Ising model on the lattice of A15 chains, with J₁, J₂, J₃, J₄, J₄′ and J₅

The infinite lattice of A15 chains has sites (0,2,−1), (2,−1,0), (2,1,0), (0,2,1), (−1,0,2), (1,0,2), repeated with periods (4,0,0), (0,4,0) and (0,0,4), with metric R² = x² + y² + z². Each site has a spin σ = ±1, and H = Σ J σᵢσⱼ, counting each pair once, with couplings labelled by symmetry class.

class | R² | example | pairs per site
1 | 4 | (2,−1,0) to (2,1,0) | 1
2 | 6 | (2,1,0) to (0,2,1) | 4
3 | 14 | (−2,1,0) to (1,0,2) | 8
4 | 16 | (−2,1,0) to (2,1,0), no site at its midpoint | 2
4′ | 16 | (2,−3,0) to (2,1,0), a site at its midpoint | 1
5 | 20 | (−2,−1,0) to (2,1,0) | 2

Bound the ground-state energy per site, E₀, for (J₁, J₂, J₃, J₄, J₄′, J₅) = (3, 1, 3, 3, 2, 1), (5, 4, 3, 1, −3, −2), (10, 3, 4, 1, 3, 2) and (10, 7, −5, −3, −1, −1).

With spatial averages C = ⟨σᵢσⱼ⟩, the energy per site is E = J₁C₁ + 4J₂C₂ + 8J₃C₃ + 2J₄C₄ + J₄′C₄′ + 2J₅C₅. An inequality that holds in every state of a small cluster can be averaged over all the cluster's symmetry images. That makes it a linear constraint on these moments in any configuration, periodic or not. Below, a, b, c, … are the values on a cluster's sites, in order, and brackets give the classes of their pairs. Each step adds a constraint that the last optimum violates, and minimizes E again. The steps were picked from a wider search, with the final certificate known.

For (3, 1, 3, 3, 2, 1), E = 3C₁ + 4C₂ + 24C₃ + 6C₄ + 2C₄′ + 2C₅. Term by term, E ≥ −41 at the moments (C₁, C₂, C₃, C₄, C₄′, C₅) = (−1, −1, −1, −1, −1, −1).
On the equilateral triangle a (0,2,−1), b (−2,−1,0), c (1,0,2) [all pairs in class 3], ⟨(a+b+c)²⟩ = 3 + 6C₃ ≥ 1, as the sum is odd, so L₁ = 1 + 3C₃ ≥ 0. It was −2 at the last optimum; now linear programming gives E ≥ −25 at (−1, −1, −1/3, −1, −1, −1).
On the triangle a (−2,1,0), b (2,1,0), c (0,2,3) [ac, bc in class 3; ab in 4], (a+b+c)² ≥ 1 gives L₂ = 1 + 2C₃ + C₄ ≥ 0. It was −2/3; now E ≥ −21 at (−1, −1, −1/3, −1/3, −1, −1).
On (2,−1,0), (2,1,0), (2,3,0) [ab, bc in 1; ac in 4′], (a+b+c)² ≥ 1 gives L₃ = 1 + 2C₁ + C₄′ ≥ 0. It was −2; now E ≥ −18 at (0, −1, −1/3, −1/3, −1, −1).
On (−2,−1,0), (2,1,0), (1,0,2) [bc in 2; ac in 3; ab in 5], (a+b+c)² ≥ 1 gives L₄ = 1 + C₂ + C₃ + C₅ ≥ 0. It was −4/3; now E ≥ −46/3 at (0, −1, −1/3, −1/3, −1, 1/3).
On (2,1,0), (0,2,1), (1,0,2) [all pairs in class 2], (a+b+c)² ≥ 1 gives L₅ = 1 + 3C₂ ≥ 0. It was −2; now E ≥ −14 at (0, −1/3, −1/3, −1/3, −1, −1/3).
On (2,−1,0), (2,3,0), (0,2,1) [bc in 2; ac in 3; ab in 4′], (a+b+c)² ≥ 1 gives L₆ = 1 + C₂ + C₃ + C₄′ ≥ 0. It was −2/3; now E ≥ −41/3 at (−1/3, −1/3, −1/3, −1/3, −1/3, −1/3).
On a (1,0,−2), b (−2,−1,0), c (−2,1,0), d (2,1,0), e (1,0,2) [bc in 1; ad, de in 2; ab, ac, be, ce in 3; ae, cd in 4; bd in 5], ⟨(a+b+c+d+e)²⟩ = 5 + 2C₁ + 4C₂ + 8C₃ + 4C₄ + 2C₅ ≥ 1, so L₇ = 2 + C₁ + 2C₂ + 4C₃ + 2C₄ + C₅ ≥ 0. It was −4/3; now E ≥ −12 at (0, 1/3, −1/3, −1/3, −1, −2/3).
The certificate is E + 12 = 4L₁ + 2L₂ + (1/2)L₃ + 2L₇ + (3/2)(1 + C₄′), in which no term is negative. From above, a search of periodic cells suggests σ = −1 only at (2,−1,0), (2,1,0), (−2,3,0), (−2,5,0), (0,−2,1), (0,2,1), (−1,0,2), (1,0,2), (−1,4,2), (1,4,2), (0,−2,3), (0,2,3), with periods (4,0,4), (4,0,−4), (0,8,0) (24-site cell). Per cell 12 of 24, 32 of 96, 128 of 192, 32 of 48, 24 of 24 and 40 of 48 pairs are antiparallel, which matches the optimum, so E₀ = −12.
Relative to the ordering energy (a uniformly random configuration’s energy minus this one’s), 12, the gap went 242%, 108%, 75%, 50%, 28%, 17%, 14%, 0, and dropping one constraint reopens it to 58% (L₁), 11% (L₂), 8.3% (L₃) or 14% (L₇). For general couplings the multipliers are (8J₃ + 4J₅ − 4J₂ − 4J₄)/3 on L₁, 2J₄ − 4J₅ on L₂, (J₁ − 2J₅)/2 on L₃, 4J₂ − 4J₅ on L₆, 2J₅ on L₇ and (2J₄′ + 10J₅ − J₁ − 8J₂)/2 on (1 + C₄′). Varying J₅ alone, the proof holds for 7/10 ≤ J₅ ≤ 1.

For (5, 4, 3, 1, −3, −2), E = 5C₁ + 16C₂ + 24C₃ + 2C₄ − 3C₄′ − 4C₅. With L₁ to L₇, E ≥ −76/3 at (−1, −1/3, −1/3, 0, 1, 1).
On (2,−1,0), (2,1,0), (−1,0,2) [ab in 1; ac, bc in 3], (a+b+c)² ≥ 1 gives L₈ = 1 + C₁ + 2C₃ ≥ 0. It was −2/3; now E ≥ −68/3 at (−1/3, −1/3, −1/3, −1/3, 1, 1).
On a (2,−1,0), b (2,1,0), c (0,2,1), d (1,0,2), e (3,0,2) [ab, de in 1; ad, ae, bc, bd, be, cd in 2; ac, ce in 3], ⟨(a+b+c+d+e)²⟩ = 5 + 4C₁ + 12C₂ + 4C₃ ≥ 1, so L₉ = 1 + C₁ + 3C₂ + C₃ ≥ 0. It was −2/3; now E ≥ −58/3 at (1/3, −1/3, −1/3, −1/3, 1, 1).
On (2,−1,0), (−2,1,0), (2,1,0) [ac in 1; bc in 4; ab in 5], (b+c−a)² ≥ 1 gives L₁₀ = 1 − C₁ + C₄ − C₅ ≥ 0. It was −2/3; now E ≥ −172/9 at (−1/3, −1/9, −1/3, −1/3, 1, 1).
On the sites of L₆, (a−b+c)² ≥ 1 gives L₁₁ = 1 − C₂ + C₃ − C₄′ ≥ 0. It was −2/9; now E ≥ −166/9 at (−1/3, −1/9, −1/3, −1/3, 7/9, 1).
On the sites of L₄, (a−b+c)² ≥ 1 gives L₁₂ = 1 − C₂ + C₃ − C₅ ≥ 0. It was −2/9; now E ≥ −18 at (−1/6, −1/6, −1/3, −1/3, 5/6, 5/6).
The certificate is E + 18 = 4L₁ + 7L₉ + 2L₁₀ + 3L₁₁ + 2L₁₂. Take σ = −1 only at (3,0,−2), (2,−1,0), (2,1,0), (2,3,0), (1,0,2), (2,1,4), with periods (4,0,0), (0,4,4), (0,4,−4) (12-site cell). Per cell 4 of 12, 32 of 48, 64 of 96, 8 of 24, 0 of 12 and 0 of 24 pairs are antiparallel, and the moments are (1/3, −1/3, −1/3, 1/3, 1, 1), so E₀ = −18.
Relative to the ordering energy, 18, the gap went 41%, 26%, 7.4%, 6.2%, 2.5%, 0, and dropping one constraint reopens it to 37% (L₁), 26% (L₉), 7.4% (L₁₀), 2.8% (L₁₁) or 2.5% (L₁₂). The simpler choice of σ = −1 only where y ≡ 2, 3 mod 4 (6-site cell) has moments (1/3, −1/3, −1/3, 1, 1, 1/3), so the certificate's nonzero terms are L₁₀ = 4/3 and L₁₂ = 2/3, and it lies 2·(4/3) + 2·(2/3) = 4 above the lower bound.

For (10, 3, 4, 1, 3, 2), E = 10C₁ + 12C₂ + 32C₃ + 2C₄ + 3C₄′ + 4C₅. With L₁ to L₁₂, E ≥ −163/9 at (−1/3, −1/9, −1/3, 2/9, −1/3, −5/9).
On a (0,2,−1), b (−2,−1,0), c (2,1,0), d (−1,0,2), e (1,0,2) [de in 1; ac, bd, ce in 2; ab, ad, ae, be, cd in 3; bc in 5], ⟨(a+b+c+d+e)²⟩ = 5 + 2C₁ + 6C₂ + 10C₃ + 2C₅ ≥ 1, so L₁₃ = 2 + C₁ + 3C₂ + 5C₃ + C₅ ≥ 0. It was −8/9; now E ≥ −325/21 at (−5/21, −1/7, −1/3, −5/21, −11/21, 1/3).
On a (−1,0,−2), b (1,0,−2), c (−2,−1,0), d (−2,1,0), e (2,1,0), f (0,−2,1), g (1,0,2) [ab, cd in 1; ac, ad, be, cf, eg, fg in 2; ae, af, bc, bd, bf, cg, df, dg, ef in 3; bg, de in 4; ag, ce in 5], ⟨(a+b+c+d+e+f+g)²⟩ = 7 + 4C₁ + 12C₂ + 18C₃ + 4C₄ + 4C₅ ≥ 1, so L₁₄ = 3 + 2C₁ + 6C₂ + 9C₃ + 2C₄ + 2C₅ ≥ 0. It was −8/7; now E ≥ −43/3 at (−1/3, −1/9, −1/3, 1/3, −1/3, 1/3).
The certificate is E + 43/3 = (13/3)L₁ + 3L₃ + 2L₁₃ + L₁₄. Take σ = −1 only at (3,0,−2), (0,2,−1), (2,1,0), (2,3,0), (0,2,1), (3,0,2), with periods (4,0,0), (0,4,4), (0,4,−4) (12-site cell). Per cell 8 of 12, 16 of 48, 64 of 96, 8 of 24, 8 of 12 and 24 of 24 pairs are antiparallel, and the moments are (−1/3, 1/3, −1/3, 1/3, −1/3, −1), so E₀ = −43/3.
Relative to the ordering energy, 43/3, the gap went 26%, 8.0%, 0, and dropping one constraint reopens it to 16% (L₁), 14% (L₃), 9.3% (L₁₃) or 8.0% (L₁₄). The simpler choice of σ = −1 only where x − y + z ≡ 1 mod 4 (6-site cell) has moments (−1, 0, 0, 1, 1, −1), so the certificate's nonzero terms are L₁ = 1 and L₁₄ = 1, and it lies (13/3)·1 + 1 = 16/3 above the lower bound.

For (10, 7, −5, −3, −1, −1), E = 10C₁ + 28C₂ − 40C₃ − 6C₄ − C₄′ − 2C₅. With L₁ to L₁₄, E ≥ −205/3 at (−1, −1/3, 1, 1, 1, 1).
On (−2,−1,0), (0,2,1), (1,0,2) [bc in 2; ab, ac in 3], (b+c−a)² ≥ 1 gives L₁₅ = 1 + C₂ − 2C₃ ≥ 0. It was −4/3; now E ≥ −281/7 at (−1, −1/7, 3/7, 1, 1, 1).
On (2,−1,0), (2,1,0), (1,0,2) [ab in 1; ac, bc in 2], (a+b+c)² ≥ 1 gives L₁₆ = 1 + C₁ + 2C₂ ≥ 0. It was −2/7; now E ≥ −39 at (−1, 0, 1/2, 1, 1, 1).
On the sites of L₈, (a+b−c)² ≥ 1 gives L₁₇ = 1 + C₁ − 2C₃ ≥ 0. It was −1; now E ≥ −35 at (−1/3, −1/3, 1/3, 1, 1, 1).
On (−2,1,0), (2,1,0), (1,0,2) [bc in 2; ac in 3; ab in 4], (b+c−a)² ≥ 1 gives L₁₈ = 1 + C₂ − C₃ − C₄ ≥ 0. It was −2/3; now E ≥ −31 at (−1/3, −1/3, 1/3, 1/3, 1, 1).
On the sites of L₄, (b+c−a)² ≥ 1 gives L₁₉ = 1 + C₂ − C₃ − C₅ ≥ 0. It was −2/3; now E ≥ −89/3 at (−1/3, −1/3, 1/3, 1/3, 1, 1/3).
On the sites of L₆, (b+c−a)² ≥ 1 gives L₂₀ = 1 + C₂ − C₃ − C₄′ ≥ 0. It was −2/3; now E ≥ −29 at (−1/3, −1/3, 1/3, 1/3, 1/3, 1/3).
On a (−2,−1,0), b (2,−1,0), c (−2,1,0), d (2,1,0), e (1,0,2) [ac, bd in 1; be, de in 2; ae, ce in 3; ab, cd in 4; ad, bc in 5], ⟨(b+d+e−a−c)²⟩ = 5 + 4C₁ + 4C₂ − 4C₃ − 4C₄ − 4C₅ ≥ 1, so L₂₁ = 1 + C₁ + C₂ − C₃ − C₄ − C₅ ≥ 0. It was −2/3; now E ≥ −83/3 at (−1/3, −1/3, 1/3, 1/3, 1/3, −1/3).
On a (0,2,−1), b (2,−1,0), c (2,1,0), d (2,3,0), e (0,2,1) [ae, bc, cd in 1; ac, ad, ce, de in 2; ab, be in 3; bd in 4′], ⟨(a−b+c+d+e)²⟩ = 5 + 2C₁ + 8C₂ − 4C₃ − 2C₄′ ≥ 1, so L₂₂ = 2 + C₁ + 4C₂ − 2C₃ − C₄′ ≥ 0. It was −2/3; now E ≥ −27 at (−1/3, −1/3, 1/3, 1/3, −1/3, −1/3).
On a (−1,0,−2), b (1,0,−2), c (2,−1,0), d (−2,1,0), e (2,1,0), f (0,−2,1), g (0,2,1), add these lines, whose means follow the arrows:
  ce → C₁
  ad + bc + be + cf + dg → 5C₂
  −(ac + ae + af + bd + bg + cg + df) → −7C₃
  −(de + fg) → −2C₄
  −cd → −C₅
Over 2⁷ states the least sum is −4, so L₂₃ = 4 + C₁ + 5C₂ − 7C₃ − 2C₄ − C₅ ≥ 0. It was −2/3; now E ≥ −77/3 at (−1/3, −1/3, 1/3, 1/3, −1/3, −1).
The certificate is E + 77/3 = (4/3)L₃ + (20/3)L₁₅ + 3L₁₇ + 2L₁₈ + (7/3)L₂₂ + 2L₂₃. Take σ = −1 only at (3,0,−2), (0,2,−1), (2,−1,0), (0,2,1), (3,0,2), (2,1,4), with periods (4,0,0), (0,4,4), (0,4,−4) (12-site cell). Per cell 8 of 12, 32 of 48, 32 of 96, 8 of 24, 8 of 12 and 24 of 24 pairs are antiparallel, which matches the optimum, so E₀ = −77/3.
Relative to the ordering energy, 77/3, the gap went 166%, 56%, 52%, 36%, 21%, 16%, 13%, 7.8%, 5.2%, 0, and dropping one constraint reopens it to 10% (L₁₅), 9.5% (L₁₇), 2.6% (L₂₂) or 5.2% (L₂₃). Dropping just L₃ or L₁₈ costs nothing. As C₅ = −1 + (1/4)L₃ + 2L₁₅ + (1/4)L₁₇ + 2L₁₈ + (1/4)L₂₂ − L₂₃, and C₅ ≥ −1 always, any configuration within ε of E₀ has −1 ≤ C₅ ≤ −1 + ε.

The searches whose results were kept took 1 s.